Solvable potentials from below for a well with exponential walls

(a) A particle on the line has H = −d²/dx² + V with V = (1/2)e^(−2x) + (1/2)e^(−x) + 9e^x (ħ²/2m = 1). E₀ < E₁ < … are its levels. Bound the first levels from below, each by its own solvable potential, and enclose the spacing E₁ − E₀.
(b) As in (a), with V = 9e^(−2x) + (1/2)e^(−x) + 9e^x.

Bounds are rounded outwards (lower ones down, upper ones up). Percentages and bounds on E₁ − E₀ come from the rounded numbers as printed.

(a) Put y = e^(−x) > 0, so that y′ = −y and V = y²/2 + y/2 + 9/y.

By the min–max principle, V ≥ V₀ + C everywhere puts each level at least C above the matching level of V₀. The best V₀ can differ for each n.

Level n = 0. The Morse potential V₀ = 4y²/9 − 22y/9 has levels eₙ = −(4/3 − n)² for n < 4/3, and a continuum from 0. Since
  y(V − V₀ − 83/8) = y³/18 + 53y²/18 − 83y/8 + 9 = (y − 3/2)²(y/18 + 7/4) + (49/36)(y − 27/14)² ≥ 0
min–max gives E₀ ≥ −16/9 + 83/8 = 619/72.

Level n = 1. The Morse potential V₀ = 4y²/9 − 10y/3 has levels eₙ = −(2 − n)² for n < 2, and a continuum from 0. Since
  y(V − V₀ − 95/8) = y³/18 + 23y²/6 − 95y/8 + 9 = (y − 3/2)²(y/18 + 4) ≥ 0
min–max gives E₁ ≥ −1 + 95/8 = 87/8.

Level n = 2. The Morse potential V₀ = 4y²/9 − 14y/3 has levels eₙ = −(3 − n)² for n < 3, and a continuum from 0. Since
  y(V − V₀ − 27/2) = y³/18 + 31y²/6 − 27y/2 + 9 = (81/16)(y − 4/3)² + y³/18 + 5y²/48 ≥ 0
min–max gives E₂ ≥ −1 + 27/2 = 25/2.

Upper bounds. The eigenvalues of H on any two-dimensional subspace, its Ritz values, lie above E₀ and E₁ in turn. Take φ = y^(5/2) e^(−3y/2) and the orthogonal χ = (y − 5/3)φ. Matrix elements are taken as (g, Hh) = ∫(g′h′ + Vgh). Averaging over the normalized φ², ⟨yⁿ⁺¹⟩/⟨yⁿ⟩ = (n + 5)/3, so ⟨1/y⟩ = 3/4, ⟨y⟩ = 5/3, ⟨y²⟩ = 10/3, ⟨y³⟩ = 70/9 and ⟨y⁴⟩ = 560/27. Then
  (φ, Hφ) = ⟨11y²/4 − 7y + 25/4 + 9/y⟩ = 55/6 − 35/3 + 25/4 + 27/4 = 21/2
  (φ, Hχ) = ⟨11y³/4 − 157y²/12 + 245y/12 − 17/12 − 15/y⟩ = 385/18 − 785/18 + 1225/36 − 17/12 − 45/4 = −31/36
  (χ, Hχ) = ⟨11y⁴/4 − 115y³/6 + 434y²/9 − 713y/18 − 455/36 + 25/y⟩ = 1540/27 − 4025/27 + 4340/27 − 3565/54 − 455/36 + 75/4 = 475/54
  ‖χ‖² = ⟨y² − 10y/3 + 25/9⟩ = 10/3 − 50/9 + 25/9 = 5/9
The Ritz values solve (E − 21/2)(E − 95/6) = 961/720, so E₀ ≤ 79/6 − √((8/3)² + 961/720) = 79/6 − √30405/60 < 10.3 and E₁ ≤ 79/6 + √((8/3)² + 961/720) = 79/6 + √30405/60 < 16.1.

So 8.5 ≤ E₀ ≤ 10.3 and 10.8 ≤ E₁ ≤ 16.1, which gives 0.5 ≤ E₁ − E₀ ≤ 7.6. Numerically (not certified) the levels are 10.15, 15.63 and 21.45, so the lower bounds 8.5, 10.8 and 12.5 miss by 30%, 88% and 163% of the first spacing.

(b) Put y = e^(−x) > 0, so that y′ = −y and V = 9y² + y/2 + 9/y.

Level n = 0. The Morse potential V₀ = 9y² − 15y has levels eₙ = −(2 − n)² for n < 2, and a continuum from 0. Since
  y(V − V₀ − 118/5) = 31y²/2 − 118y/5 + 9 = (31/2)(y − 118/155)² + 13/775 ≥ 0
min–max gives E₀ ≥ −4 + 118/5 = 98/5.

Level n = 1. The Morse potential V₀ = 9y² − 21y has levels eₙ = −(3 − n)² for n < 3, and a continuum from 0. Since
  y(V − V₀ − 83/3) = 43y²/2 − 83y/3 + 9 = (43/2)(y − 83/129)² + 77/774 ≥ 0
min–max gives E₁ ≥ −4 + 83/3 = 71/3.

Level n = 2. The Morse potential V₀ = 9y² − 27y has levels eₙ = −(4 − n)² for n < 4, and a continuum from 0. Since
  y(V − V₀ − 94/3) = 55y²/2 − 94y/3 + 9 = (55/2)(y − 94/165)² + 37/495 ≥ 0
min–max gives E₂ ≥ −4 + 94/3 = 82/3.

Upper bounds. Take φ = y⁵ e^(−7y) and the orthogonal χ = (y − 5/7)φ. Averaging over the normalized φ², ⟨yⁿ⁺¹⟩/⟨yⁿ⟩ = (n + 10)/14, so ⟨1/y⟩ = 14/9, ⟨y⟩ = 5/7, ⟨y²⟩ = 55/98, ⟨y³⟩ = 165/343 and ⟨y⁴⟩ = 2145/4802. Then
  (φ, Hφ) = ⟨58y² − 139y/2 + 25 + 9/y⟩ = 1595/49 − 695/14 + 25 + 14 = 2147/98
  (φ, Hχ) = ⟨58y³ − 1651y²/14 + 1115y/14 − 62/7 − 45/(7y)⟩ = 9570/343 − 90805/1372 + 5575/98 − 62/7 − 10 = −347/1372
  (χ, Hχ) = ⟨58y⁴ − 2329y³/14 + 8569y²/49 − 6793y/98 − 5/49 + 225/(49y)⟩ = 62205/2401 − 384285/4802 + 471295/4802 − 33965/686 − 5/49 + 50/7 = 7475/4802
  ‖χ‖² = ⟨y² − 10y/7 + 25/49⟩ = 55/98 − 50/49 + 25/49 = 5/98
The Ritz values solve (E − 2147/98)(E − 1495/49) = 120409/96040, so E₀ ≤ 5137/196 − √((843/196)² + 120409/96040) < 21.8 and E₁ ≤ 5137/196 + √((843/196)² + 120409/96040) < 30.7.

So 19.6 ≤ E₀ ≤ 21.8 and 23.6 ≤ E₁ ≤ 30.7, which gives 1.8 ≤ E₁ − E₀ ≤ 11.1. Numerically (not certified) the levels are 21.64, 30.23 and 39.18, so the lower bounds 19.6, 23.6 and 27.3 miss by 24%, 77% and 138% of the first spacing.